Stretching zero-point energy of OBr₂

Consider the 2 bonds of OBr₂, leaving out all other motion: 1 and 2 are O–Br (1.850 Å, a = 1.86 Å⁻¹). With Δrᵢ a bond's extension and aᵢ its Morse parameter, let xᵢ = aᵢΔrᵢ ∈ ℝ, pᵢ = −i∂/∂xᵢ and yᵢ = 1 − exp(−xᵢ). Wilson's kinetic matrix and B3LYP/def2-TZVPP force constants, rounded and without couplings under 0.4%, give symmetric matrices g and f. In cm⁻¹, H = p·gp + y·fy, with

p·gp = 4.39(p₁² + p₂²) − 3.1p₁p₂,
y·fy = 19800(y₁² + y₂²) + 8000y₁y₂.

Bound its lowest eigenvalue E. All claims are about this model, not about experiment.

Bounds, including any figure marked "at least" or "at most", are rounded outwards (lower ones down, upper ones up); within lower bounds, ε and d·η/2 are rounded up, and the bonds' energies down, while the full N is shrunk slightly. The percentages below come from the printed numbers.

Uncoupled, each bond would be a Morse oscillator with energy √(gᵢᵢfᵢᵢ) − gᵢᵢ/4, in all 2·293.728 = 587.456. Since |2gᵢⱼpᵢpⱼ| ≤ ε(gᵢᵢpᵢ² + gⱼⱼpⱼ²) for ε = |gᵢⱼ|/√(gᵢᵢgⱼⱼ), and likewise for f, paying for the cross terms leaves the shares (0.646, 0.646) of the gᵢᵢ and (0.797, 0.797) of the fᵢᵢ. So E ≥ 2·210.83 = 421.66, and with one quantum in bond 1 the next level is at least 839.09.

Completing a square with any vector field F(x) gives p·gp ≥ div F − F·g⁻¹F. Take F = N(y − η) for a matrix N with diagonal d, so that div F = Σdᵢ(1 − yᵢ), and put η = f⁻¹d/2. What remains is a quadratic form, and

E ≥ tr N − d·η/2 whenever f − Nᵀg⁻¹N ⪰ 0.

For N = diag(259.9, 259.9) that matrix has the pivots 2220, 30.9, and E ≥ 519.8 − 1.42. The choice N = √(gf) makes the matrix vanish. Its trace is half the sum of the harmonic frequencies 520.0, 612.7, which before their rounding is at least 566.337. It has d = (283.17, 283.17) and η = (0.00595, 0.00595), whose unrounded values give d·η/2 ≤ 1.685. A rounded version that passes the test exactly is N = [283.16, −23.18; −23.18, 283.16], which gives 564.635.

From above, take the product of exp(−bᵢ(1 − mᵢ)xᵢ + bᵢyᵢ), with b = (67.16, 67.16) and means ⟨y⟩ = m = (0.00619, 0.00619). Its energy is 293.01 (kinetic) + 292.99 (variances) + 1.82 (m·fm). Ritz's method multiplies it by polynomials in y. Each distance below is to the best opposite bound, 564.7254 or 564.7275, relative to the anharmonic correction 1.685.

method | bound | distance | time
N diagonal | ≥ 518.38 | 2750% | 20 ms
N full (4 entries) | ≥ 564.652 | 4.5% | 2 ms
degree 0 (1 function) | ≤ 587.9 | 1380% | 10 ms
degree 2 (6 functions) | ≤ 565.8 | 64% | 10 ms
degree 4 (15 functions) | ≤ 564.781 | 3.3% | 10 ms
degree 6 (28 functions) | ≤ 564.7302 | 0.28% | 10 ms
degree 8 (45 functions) | ≤ 564.7275 | 0.12% | 20 ms

Temple's inequality, with the variance 0.5736 at degree 8 and the next level's bound 839.09, gives E ≥ 564.7254. That beats the full N. So 564.7254 ≤ E ≤ 564.7275 for OBr₂, and the uncoupled value is too high by at least 22.

Relative to the diagonal, bonds 1 and 2 are coupled by −0.353 in g and 0.202 in f, and their y's have correlation −0.278 in the Ritz state. Ignoring it costs at most 47 from below (N diagonal) and at most 24 from above (a product).

Gaps and ratios use the printed bounds unless stated. Intermediate decimals and uncertified values are each rounded from full precision. The final lower bound is from Temple's inequality. The rounded N that is printed proves less.